Delsarte–Yudin and Cohn–Woo three-point bounds for 9 particles on the sphere S⁴ with the long-range repulsion −r

N = 9 classical particles lie on the unit sphere in ℝ⁵, and r is the chord between two. The energy E sums −r over all 36 pairs, and E₀ is its minimum.

Bounds are rounded outwards (lower ones down, upper ones up) after allowing for numerical error, which can move even a round value. The percentages that pairs and triples leave or close come from the printed bounds.

With t = x·y = 1 − r²/2, a pair has f(t) = −(2 − 2t)^(1/2). The zonal polynomials of S⁴ are P₁ = t, P₂ = (5t² − 1)/4, P₃ = (7t³ − 3t)/4, P₄ = (21t⁴ − 14t² + 1)/8, … By the addition theorem, each structure factor S_k = 1 + (2/9) Σ_pairs P_k(t) is a sum of squares. For h = Σ c_k P_k,
E = 40.5 c₀ − 4.5 h(1) + Σ_pairs (f − h) + 4.5 Σ_(k≥1) c_k S_k,
so E₀ ≥ 40.5 c₀ − 4.5 h(1) if h ≤ f and c₁, c₂, … ≥ 0.

Where should h touch f? The uniform moments are ⟨t^j⟩ = 0, 1/5, 0, … If S₁ to S_m vanished, a particle's 8 partners would have Σ t^j = 9⟨t^j⟩ − 1 = −1, 4/5, −1, … up to j = m. Rule m, the Gauss or Radau quadrature for these sums, puts w partners at each root t of a polynomial. As f's derivatives are nonnegative, its Hermite interpolant there is an h ≤ f. Each has c_k ≥ 0, and proves E₀ ≥ 4.5 Σ w f. The last column is the rule's own 1 + Σ w P_(m+1)(t), which no real configuration can make negative. All entries are calculated from the unrounded t and w.
m | polynomial | t (w) | f(t) | lower bound | S_(m+1)
1 | 8t + 1 | −1/8 (8) | −1.500 | −54.001 | −0.84
2 | (t + 1)(35t + 1) | −1 (0.79), −1/35 (7.21) | −2.000, −1.434 | −53.6556 | 0.36
At m = 3, 15t² + 20t + 1 has a root outside (−1, 1). Rule 2 has S₄ = 2.7, S₅ = 0.078, S₆ = 1.2, S₇ = 0.32, S₈ = 2.2, and nothing negative up to k = 14, so by duality those degrees add nothing.

For an explicit h of degree 2, round the nodes to −1, 0, 0 (doubled where h is tangent). Calculated unrounded and shown to 5 decimals, f's divided differences are
order 0: −2, −1.41421, −1.41421
order 1: 0.58579, 0.70711
order 2: 0.12132
h = −2 + 0.58579(t + 1) + 0.12132(t + 1)t
= −1.41421 + 0.70711t + 0.12132t²
= −1.38995 + 0.70711 P₁ + 0.09706 P₂.
Here f − h = (t + 1)t² f⁽³⁾(ξ)/6 ≥ 0, h(1) = −0.5858 and E₀ ≥ −53.657.

Could real particles follow rule 2? Call its shells A, B. The polynomials ℓ_a = Σ ℓ_ak P_k that are 1 on shell a and 0 on the others are −0.0294 − 1.0294 P₁, 1.0294 + 1.0294 P₁. Sums of their products would be uniform averages, so a pair in shell c, at t, would carry 9 Σ ℓ_ak ℓ_bk P_k(t)/n_k − ℓ_a(1)δ_bc − ℓ_b(1)δ_ac triangles with the other sides a and b, where n_k = 1, 5 counts harmonics. The table uses the unrounded t and ℓ.
ab on c | Gram determinant | count
AA on A | −4 | 0.218
AB on A | −1.058 | −0.424
BB on A | −0.003 | 7.63
AA on B | −1.058 | −0.047
AB on B | −0.003 | 0.841
BB on B | 0.998 | 5.365
The count is negative for AB on A and AA on B. The count is positive, although a negative determinant forbids the triangle, for AA on A, BB on A and AB on B.

For three distinct particles x, y, z let u = x·y, v = x·z, p = y·z − uv and q = (1 − u²)(1 − v²). The zonal polynomials of the azimuths about x become Q₀ = 1, Q₁ = p, Q₂ = (4p² − q)/3, Q₃ = 2p³ − pq, Q₄ = (16p⁴ − 12p²q + q²)/5, Q₅ = (16p⁵ − 16p³q + 3pq²)/3, … Averaged over triples, M_k[i, j] = 7⟨u^i v^j Q_k⟩ + ⟨u^(i+j) (1 − u²)^k⟩ is positive semidefinite, by the same addition theorem, and the Gram determinant requires q ≥ p². A semidefinite program adds this up to total degree D, and interval arithmetic verifies its bound.
D | moments | nearest shells t (w) with w > 0.06, uncertified | lower bound | seconds
4 | 10 | −1 (0.8), −0.26 (0.5), −0.01 (6.7) | −53.6421 | 0.1
6 | 22 | −0.92 (0.9), −0.12 (1.1), 0 (6) | −53.6353 | 0.3
8 | 40 | −1 (0.6), −0.5 (0.7), 0 (6.6) | −53.63044 | 0.7
10 | 66 | −1 (0.6), −0.5 (0.7), 0 (6.6) | no gain | 0.8
12 | 101 | −1 (0.6), −0.5 (0.7), 0 (6.6) | no gain | 0.8

The best of 1000 numerical descents has, numerically, 2 kinds of site (6 + 3). Its pairs lie at t = −1 (×3), −1/2 (×3), 0 (×30), where f = −2.000, −1.732, −1.414. Its verified energy gives −53.63044 ≤ E₀ ≤ −53.62255. Random positions average −49.371, so the correlation energy (the amount that the upper bound saves) is 4.252. Pairs alone leave 0.78% of the correlation energy. Triples close 40.8% of that at D = 4, 61.4% at D = 6, 76.1% at D = 8, 76.1% at D = 10 and 76.1% at D = 12, leaving 0.19%.

At D = 6 the gain over pairs (uncertified) falls to 15% without M₁ and 22% without M₂. It stays above 95% without any one of q ≥ p², M₀ and M₃. At D = 10, S₁ to S₄ are 0, 0.020, 0.48, 2.4 in the relaxed optimum (where 0 means under 10⁻⁴) and 0, 0.042, 0.44, 2.4 in the trial. On the trial, the certificate's slack comes from M₂ (over 99%) and smaller terms (under 1%). No pair's slack can exceed the gap, so interval bounds on it show that a ground state has every r ≥ 1.11.